Certified bond orders and charges of the nonatetraenyl anion in the Hubbard model

The neutral parent is C₉H₁₁, with the SMILES [CH2]C=CC=CC=CC=C. Its nine carbons, numbered in that order, have one π orbital each, and the eight bonds are 1–2–…–9. The Hamiltonian is H = −t Σ hᵢⱼ + U Σ nᵢ↑nᵢ↓, where hᵢⱼ = Σσ (c†ᵢσ cⱼσ + h.c.) hops along a bond. Here t = 1 and U = 6, so energies are in units of t.

Consider the lowest state of this finite lattice model with 10 π electrons and total spin S = Sᶻ = 0, or the equal mixture if there are several. We bound its expectation values of 11 local operators X, such as h₁₂, n₅, n₁↑n₁↓ and S₁·S₂. A bond's order is ⟨hᵢⱼ⟩/2.

Bounds are rounded outwards (lower ones down, upper ones up, after a tiny safety margin that can shift even round values). Ratios and percentages come from the printed numbers.

The Hückel levels are ±1.902, ±1.618, ±1.176, ±0.618 and 0, so 10 free electrons close a shell below a gap of 0.618. Atom by atom, the frontier orbitals are (0.45, 0, −0.45, 0, 0.45, 0, −0.45, 0, 0.45) at 0 and (0.43, −0.26, −0.26, 0.43, 0, −0.43, 0.26, 0.26, −0.43) at 0.618. A Lanczos vector of spin 0 over 15,876 determinants shows that the lowest singlet has ⟨H⟩ ≤ 1.1109, against 2.5371 for the best determinant found, a correlation energy of 1.4262. So that singlet's ⟨X⟩ lies between the least and greatest values over all moments that obey its ceiling on ⟨H⟩, make ⟨A†B⟩ a positive semidefinite matrix, and have ⟨A†Z⟩ = 0 for Z = Σnᵢ − 10 and the total Sᶻ and S⁺. They are also invariant under spin rotations and the symmetry (1↔9, 2↔8, 3↔7, 4↔6). A and B run over 1, cᵢσ, nᵢ, nᵢ↑nᵢ↓, cᵢ↑cᵢ↓ and the spins Sᵢ and the families below, together with adjoints, spin-rotated images and i ↔ j.

level | added | moments | ⟨H⟩ ≥ | room under the ceiling | room/correlation energy | seconds for all X
1 | nᵢ↓cᵢ↑ on the 9 atoms | 202 | −0.0908 | 1.2017 | 84% | 3.2
2 | Sᶻᵢcⱼ↑ + S⁻ᵢcⱼ↓ on the 8 bonds; Sᶻᵢcₖ↑ + S⁻ᵢcₖ↓ on the 7 pairs i, k two bonds apart | 590 | 0.6956 | 0.4153 | 29% | 18
3 | Sᵢ×Sⱼ on the 8 bonds; c†c and cc on all 36 pairs (the D, Q and G conditions); Sᶻᵢ(nⱼ↓ − ½)cⱼ↑ + S⁻ᵢ(nⱼ↑ − ½)cⱼ↓ on the 8 bonds | 1803 | 0.9352 | 0.1757 | 12% | 230
4 | stationarity conditions, ⟨[H, A†B]⟩ = 0, true of any eigenstate, for A and B of the form cᵢ↑ or nᵢ↓cᵢ↑ | 1819 | 0.9514 | 0.1595 | 11% | 220

Each end of each interval on ⟨X⟩ has its own verified certificate.

X | free electrons | level 1 | level 2 | level 3 | level 4 | symmetry-averaged trial state
h₁₂ | 1.655 | [−0.02, 1.76] | [0.38, 1.47] | [0.595, 1.338] | [0.702, 1.112] | 1.028
h₂₃ | 1.063 | [−0.06, 1.64] | [0.32, 1.35] | [0.438, 1.168] | [0.507, 1.026] | 0.728
h₃₄ | 1.365 | [−0.06, 1.65] | [0.47, 1.38] | [0.639, 1.266] | [0.721, 1.121] | 0.983
h₄₅ | 1.231 | [−0.05, 1.41] | [0.41, 1.27] | [0.609, 1.162] | [0.695, 1.043] | 0.909
h₁₂ − h₂₃ | 0.592 | [−1.34, 1.54] | [−0.74, 0.94] | [−0.445, 0.763] | [−0.293, 0.598] | 0.300
n₁ | 1.200 | [0.81, 1.48] | [0.92, 1.29] | [0.961, 1.199] | [1.002, 1.102] | 1.050
n₅ | 1.200 | [0.66, 1.78] | [0.86, 1.54] | [0.962, 1.419] | [1.044, 1.302] | 1.190
n₁↑n₁↓ | 0.360 | [−0.01, 0.49] | [0.00, 0.30] | [0.017, 0.220] | [0.040, 0.129] | 0.083
n₅↑n₅↓ | 0.360 | [−0.01, 0.78] | [0.00, 0.55] | [0.048, 0.439] | [0.092, 0.337] | 0.231
S₁·S₂ | −0.257 | [−0.75, 0.75] | [−0.67, −0.03] | [−0.635, −0.218] | [−0.614, −0.260] | −0.522
S₂·S₃ | −0.106 | [−0.72, 0.72] | [−0.54, 0.07] | [−0.447, −0.012] | [−0.424, −0.022] | −0.200

Level 2 proves that the interaction lowers ⟨n₁↑n₁↓⟩. Level 4 proves that the interaction lowers ⟨S₁·S₂⟩, that atom 5 has a negative π charge and that atom 1 has a negative π charge. No level proves that bond 1–2 has a higher order than 2–3, as in the trial state. Subtracting level 4's intervals of h₁₂ and h₂₃ would give [−0.324, 0.605], 1.04 times as wide as bounding the difference itself. Stationarity narrows the intervals by 8% for S₂·S₃ up to 58% for n₁.

A worse trial state raises the ceiling. At level 3 the interval for h₂₃ then grows like this:

ceiling raised by | room | interval | width/√room
0 | 0.1757 | [0.438, 1.168] | 1.7
0.2 | 0.3757 | [0.265, 1.315] | 1.7
0.5 | 0.6757 | [0.078, 1.458] | 1.7
3 | 3.1757 | [−0.794, 1.924] | 1.5

From the first row to the third, the width goes as the room to the power 0.47, near the ½ expected if the least energy at fixed ⟨X⟩ is quadratic in ⟨X⟩.